The Neumann gap of a polyomino of 20 squares

· · A B C · ·
· · · · D E ·
· · · F G H ·
· · · I J · ·
· K · L M N O
P Q R S T · ·

With ∂ψ/∂n = 0 on the boundary of these 20 unit squares, the continuum −∇² has λ₁ = 0. Bound λ₂. Where does the comparison with a graph lose?

Bounds are rounded outwards (lower ones down, upper ones up). Widths come from the printed bounds.

Let m be the mean of ψ on a square. Over adjacent pairs, Σ(m − m′)² ≤ ∫|∇ψ|², and the variance within the squares is at most ∫|∇ψ|²/π². Adding the variances between and within them gives 1/λ₂ ≤ 1/a + 1/π², where a is the gap of the squares' graph Laplacian.

Dropping EH, FI, LM and ST leaves a tree. Join every pair of squares by its path. By Cauchy–Schwarz, 20/a is at most the largest total length of the paths through one link.

link | smaller side | sizes | each side's summed distances to it | total length
IJ | IKLPQRS | 7, 13 | 20, 30 | 7×13 + 13×20 + 7×30 = 561
GJ | ABCDEFGH | 8, 12 | 14, 35 | 8×12 + 12×14 + 8×35 = 544
IL | KLPQRS | 6, 14 | 14, 43 | 6×14 + 14×14 + 6×43 = 538
LS | KPQRS | 5, 15 | 9, 57 | 5×15 + 15×9 + 5×57 = 495
RS | KPQR | 4, 16 | 5, 72 | 4×16 + 16×5 + 4×72 = 432
DG | ABCDE | 5, 15 | 7, 49 | 5×15 + 15×7 + 5×49 = 425
QR | KPQ | 3, 17 | 2, 88 | 3×17 + 17×2 + 3×88 = 349
JM | MNOT | 4, 16 | 4, 49 | 4×16 + 16×4 + 4×49 = 324
CD | ABC | 3, 17 | 3, 65 | 3×17 + 17×3 + 3×65 = 297
BC | AB | 2, 18 | 1, 82 | 2×18 + 18×1 + 2×82 = 218
MN | NO | 2, 18 | 1, 66 | 2×18 + 18×1 + 2×66 = 186
KQ | K | 1, 19 | 0, 106 | 19 + 106 = 125
PQ | P | 1, 19 | 0, 106 | 19 + 106 = 125
AB | A | 1, 19 | 0, 100 | 19 + 100 = 119
NO | O | 1, 19 | 0, 84 | 19 + 84 = 103
DE | E | 1, 19 | 0, 70 | 19 + 70 = 89
MT | T | 1, 19 | 0, 68 | 19 + 68 = 87
FG | F | 1, 19 | 0, 60 | 19 + 60 = 79
GH | H | 1, 19 | 0, 60 | 19 + 60 = 79

So a ≥ 20/561 and λ₂ ≥ 0.0355. The full Laplacian has the diagonal (1, 2, 2, 3, 2, 2, 4, 2, 3, 3, 1, 3, 4, 2, 1, 1, 3, 2, 3, 2). With 0.0826 taken off it, the pivots are 0.917, 0.827, 0.709, 1.51, 1.25, 1.92, 2.38, 0.137, 1.46, −5.85, 0.917, 2.86, 3.93, 1.66, 0.316, 0.917, 0.737, 0.561, 0.765, 0.0062. Only J's is negative, so a > 0.0826 and λ₂ ≥ 0.0819. From above, try a bilinear ψ with these corner values:

  ·   · −20 −19 −17 −16   ·   ·
  ·   · −20 −19 −15 −13 −11   ·
  ·   ·   ·  −5  −8 −10 −10   ·
  ·   ·   ·  −3  −4  −6 −10   ·
  ·  20  21   1   1   1   3   3
 22  21  18   9   5   4   3   3
 22  21  17  11   7   5   ·   ·

Summed from A to T, ∫|∇ψ|² = (6 + 64 + 52 + 166 + 34 + 82 + 120 + 64 + 124 + 226 + 28 + 256 + 76 + 24 + 0 + 6 + 76 + 348 + 120 + 28)/6 = 950/3, ∫ψ² = (13692 + 11056 + 8398 + 4840 + 4372 + 940 + 1824 + 2944 + 118 + 256 + 14410 + 700 + 310 + 282 + 324 + 16644 + 13378 + 6978 + 2364 + 1006)/36 = 26209/9 and ∫ψ = 5/4. Without its mean, ψ gives λ₂ ≤ 0.109. On triangles of diameter h, Crouzeix–Raviart elements with Liu's correction, and conforming linear ones, give these lower and upper bounds:

h | edges | lower | upper | width/upper | time
1 | 137 | 0.088 | 0.111 | 21% | 10 ms
1/2 | 514 | 0.0944 | 0.1030 | 8.3% | 20 ms
1/4 | 1988 | 0.0968 | 0.1003 | 3.5% | 50 ms
1/8 | 7816 | 0.0978 | 0.0992 | 1.4% | 0.3 s (also bounding λ₃ to λ₆)

Test each step on an accurate normalized trial state, of energy 0.09851 (uncertified). Its Σ(m − m′)² is 0.0831, which is 84% of that energy. Its means carry 99.3% of the norm, and their Rayleigh quotient on the graph is 0.0837, against a ≈ 0.0827. The largest jumps in m are 0.11 at RS, 0.096 at QR, 0.093 at GJ and 0.088 at IL.